Bounds on ground-state correlations in the Hubbard model with correlated hopping on the chain at n = 1

Spin-½ electrons move on an infinite one-dimensional lattice. The bonds are j–(j+1). Each site has two bonds.

  H = Σ_bonds [−t T_ij + κ(X_ij + X_ji)] + Σ_sites U d_i,

with T_ij = Σ_σ (c†_iσ c_jσ + h.c.), n_i = n_i↑ + n_i↓, d_i = n_i↑ n_i↓ and X_ij = Σ_σ (c†_iσ c_jσ + h.c.) n_i,−σ. Here t = 1, κ = 0.4 and U = 10. There is n = 1 electron per site, and e is the ground-state energy per site. What can be proved about ⟨d_0⟩ and ⟨S_0·S_1⟩, with S_i the spin at i, and about other local means, in any ground state averaged over the translations and point symmetries of H?

Bounds and proved ranges are rounded outwards (lower ends down, upper ends up), and a tiny safety margin can shift even round values. Percentages and ratios come from the printed numbers.

Averaging also over spin rotations changes none of the means bounded here. The state's expectation values (moments) have the given density, and obey four more kinds of constraint. Minimizing and maximizing a mean over all symmetric moments that do so is a semidefinite program, whose dual certifies the range.

Positivity: ⟨O†O⟩ ≥ 0 for every O on one bond, and for all linear combinations of the following. Operators are taken from windows: those of radius 0 to 7, counted in bonds, around the site 0 hold 1, 3, 5, 7, 9, 11, 13 and 15 sites. The largest supplies c_i; b_i. That of radius 6 supplies S_i; {n_i, n_i²}; c_i c_i; c†_i c_j; c_i c_j; ñ_i c_j; S_i c_j; c†_i c_j c_j; S_i S_j. Here a pair i, j is a bond; ñ_i = n_i − 1; b_iσ = (2n_i,−σ − 1)c_iσ. Adjoints and all spin components are included. These involve 670 moments and give e ≥ −0.10399.

Energy: a ground state lies below every trial state. Uncorrelated sites, filled at random so as to minimize just the on-site terms, have energy 0. A Hartree–Fock state in a doubled cell (local spins up to 0.49, hardly any net spin) gives e ≤ −0.07174. Matrix-product states of bond dimension 16, 40 and 100 give e ≤ −0.09840, −0.09845 and −0.09846. So the moments' energy is held below −0.09846.

Stationarity: ⟨[H, O]⟩ = 0 for every number-conserving O. A search among O of low degree gave two independent equations with no new moments, raising the bound to −0.10394.

Stability: the state is a ground state of H − μN for some chemical potential μ, so ⟨O†[H − μN, O]⟩ ≥ 0. This is imposed for linear combinations of one-site operators from the window of radius 6. Since μ is unknown, they have to conserve N. For Hermitian O it is the sum rule ⟨[O, [H, O]]⟩ ≥ 0, and with Y_ij = Σ_σ (c†_iσ c_jσ + h.c.)(n_i,−σ − n_j,−σ)²:
  O = d_0 gives 0.4⟨X_01⟩ + 0.4⟨Y_01⟩ ≥ 0;
  O = n_0 gives 2⟨T_01⟩ − 1.6⟨X_01⟩ ≥ 0.

The table has the proved ranges as constraints are added, and then as some are weakened again.
constraints | ⟨d_0⟩ | ⟨S_0·S_1⟩ | seconds
single bonds and energy | 0.0010 to 0.0766 | −0.7485 to −0.0967 | <0.1
positivity and energy | 0.0061 to 0.0156 | −0.4554 to −0.4056 | 3
+ stationarity | 0.0091 to 0.0121 | −0.4522 to −0.4059 | 3
+ stability | 0.0091 to 0.0121 | −0.4522 to −0.4059 | 3
all four, with the mean-field ceiling −0.07174 | 0.0065 to 0.0163 | −0.4525 to −0.2158 | 4
no energy ceiling | 0.0000 to 0.5001 | −0.4525 to 0.2500 | 3
no energy ceiling and no stability | 0.0000 to 0.5001 | −0.4526 to 0.2500 | 3
For ⟨d_0⟩, stationarity narrows the range by 68%. With no ceiling it is 167 times as wide. For ⟨S_0·S_1⟩, stationarity narrows the range by 7.0%. With no ceiling it is 15 times as wide.

With all constraints, and P_ij = c†_i↑ c†_i↓ c_j↓ c_j↑ + h.c., the proved ranges are these, beside uncertified values.
mean | bonds apart | proved range | best trial state | mean field
⟨d_0⟩ | 0 | 0.0091 to 0.0121 | 0.0096 | 0.0071
⟨T_01⟩ | 1 | 0.316 to 0.363 | 0.324 | 0.238
⟨T_02⟩ | 2 | −0.082 to 0.051 | −0.001 | 0.000
⟨T_03⟩ | 3 | −0.114 to 0.079 | −0.007 | −0.002
⟨T_04⟩ | 4 | −0.097 to 0.099 | 0.00002 | 0.000
⟨S_0·S_1⟩ | 1 | −0.4522 to −0.4059 | −0.4316 | −0.2482
⟨S_0·S_2⟩ | 2 | −0.037 to 0.250 | 0.175 | 0.243
⟨S_0·S_3⟩ | 3 | −0.360 to 0.234 | −0.146 | −0.243
⟨S_0·S_4⟩ | 4 | −0.339 to 0.250 | 0.100 | 0.243
⟨n_0 n_1⟩ | 1 | 0.9871 to 0.9928 | 0.9905 | 0.9929
⟨n_0 n_2⟩ | 2 | 0.9949 to 1.0044 | 0.9999 | 1.0000
⟨n_0 n_3⟩ | 3 | 0.994 to 1.006 | 1.000 | 1.000
⟨n_0 n_4⟩ | 4 | 0.994 to 1.006 | 1.000 | 1.000
⟨P_01⟩ | 1 | 0.0080 to 0.0119 | 0.0095 | 0.0071
⟨P_02⟩ | 2 | −0.0045 to 0.0036 | −0.0001 | −0.00003
⟨P_03⟩ | 3 | −0.0040 to 0.0043 | 0.0000 | 0.0000

The sign of the spin correlation is antiferromagnetic for ⟨S_0·S_1⟩, and left open for ⟨S_0·S_2⟩, ⟨S_0·S_3⟩ and ⟨S_0·S_4⟩. The ranges exclude the mean-field value of ⟨d_0⟩, ⟨T_01⟩, ⟨S_0·S_1⟩, ⟨n_0 n_1⟩ and ⟨P_01⟩. The energy itself is known to 5.6% of the 0.09846 gained over the uncorrelated sites: −0.10394 ≤ e ≤ −0.09846.